The Neumann gap of a polyomino of 20 squares

· · A B · ·
· · C D E ·
F G H I J K
L M N O P ·
Q R · S · ·
· · · T · ·

With ∂ψ/∂n = 0 on the boundary of these 20 unit squares, the continuum −∇² has λ₁ = 0. Bound λ₂. How good are the upper bounds from its area and moments?

Bounds are rounded outwards (lower ones down, upper ones up). Widths and ratios come from the printed bounds.

Let m be the mean of ψ on a square. Over adjacent pairs, Σ(m − m′)² ≤ ∫|∇ψ|², and the variance within the squares is at most ∫|∇ψ|²/π². Adding the variances between and within them gives 1/λ₂ ≤ 1/a + 1/π², where a is the gap of the squares' graph Laplacian.

Dropping BD, DI, EJ, LM, MN, NO, OP and QR leaves a tree. Join every pair of squares by its path. By Cauchy–Schwarz, 20/a is at most the largest total length of the paths through one link.

link | smaller side | sizes | each side's summed distances to it | total length
HI | IJKOPST | 7, 13 | 11, 27 | 7×13 + 13×11 + 7×27 = 423
GH | FGLMQR | 6, 14 | 9, 30 | 6×14 + 14×9 + 6×30 = 390
CH | ABCDE | 5, 15 | 6, 34 | 5×15 + 15×6 + 5×34 = 335
FG | FLQ | 3, 17 | 3, 47 | 3×17 + 17×3 + 3×47 = 243
IO | OST | 3, 17 | 3, 45 | 3×17 + 17×3 + 3×45 = 237
IJ | JKP | 3, 17 | 2, 46 | 3×17 + 17×2 + 3×46 = 223
FL | LQ | 2, 18 | 1, 64 | 2×18 + 18×1 + 2×64 = 182
OS | ST | 2, 18 | 1, 62 | 2×18 + 18×1 + 2×62 = 178
AC | AB | 2, 18 | 1, 52 | 2×18 + 18×1 + 2×52 = 158
CD | DE | 2, 18 | 1, 52 | 2×18 + 18×1 + 2×52 = 158
GM | MR | 2, 18 | 1, 50 | 2×18 + 18×1 + 2×50 = 154
LQ | Q | 1, 19 | 0, 82 | 19 + 82 = 101
ST | T | 1, 19 | 0, 80 | 19 + 80 = 99
AB | B | 1, 19 | 0, 70 | 19 + 70 = 89
DE | E | 1, 19 | 0, 70 | 19 + 70 = 89
MR | R | 1, 19 | 0, 68 | 19 + 68 = 87
JK | K | 1, 19 | 0, 64 | 19 + 64 = 83
JP | P | 1, 19 | 0, 64 | 19 + 64 = 83
HN | N | 1, 19 | 0, 44 | 19 + 44 = 63

So a ≥ 20/423 and λ₂ ≥ 0.0470. The full Laplacian has the diagonal (2, 2, 3, 4, 2, 2, 3, 4, 4, 4, 1, 3, 4, 3, 4, 2, 2, 2, 2, 1). With 0.207 taken off it, the pivots are 1.79, 1.24, 1.98, 1.92, 1.27, 1.79, 2.24, 2.45, 2.10, 1.75, 0.223, 2.01, 2.11, −0.168, 53.1, 3.67, 1.19, 0.136, 1.28, 0.0093. Only N's is negative, so a > 0.207 and λ₂ ≥ 0.202. From above, try a bilinear ψ with these corner values:

  ·   ·  −9 −10 −10   ·   ·
  ·   ·  −7  −8 −11 −12   ·
 20  16   3  −5 −10 −13 −15
 21  17   8  −2  −9 −13 −15
 23  21  14  −4  −9 −11   ·
 24  22  21 −11 −11   ·   ·
  ·   ·   · −12 −13   ·   ·

Summed from A to T, ∫|∇ψ|² = (30 + 24 + 424 + 124 + 28 + 102 + 796 + 586 + 244 + 76 + 24 + 112 + 538 + 1264 + 226 + 64 + 30 + 228 + 184 + 16)/6 = 2560/3, ∫ψ² = (2616 + 3432 + 850 + 2662 + 4774 + 12372 + 4750 + 328 + 1642 + 4594 + 7068 + 15184 + 8368 + 1192 + 1408 + 4000 + 18240 + 13794 + 2842 + 4978)/36 = 57547/18 and ∫ψ = 3/4. Without its mean, ψ gives λ₂ ≤ 0.267. On triangles of diameter h, Crouzeix–Raviart elements with Liu's correction, and conforming linear ones, give these lower and upper bounds:

h | edges | lower | upper | width/upper | time
1 | 133 | 0.221 | 0.270 | 18% | 10 ms
1/2 | 506 | 0.234 | 0.254 | 7.9% | 20 ms
1/4 | 1972 | 0.2399 | 0.2471 | 2.9% | 50 ms
1/8 | 7784 | 0.2420 | 0.2449 | 1.2% | 0.4 s (also bounding λ₃ to λ₆)

From the picture's lower left corner, the centroid is (14/5, 63/20), the variances of x and y are 157/75 and 2173/1200, and their covariance is 81/200. So 4x + 3y, less its mean, gives λ₂ ≤ 0.421, which is 1.7 times the table's 0.2449. The disc of equal area (Szegő–Weinberger) gives 1.8412²π/20 ≤ 0.533, or 2.2 times.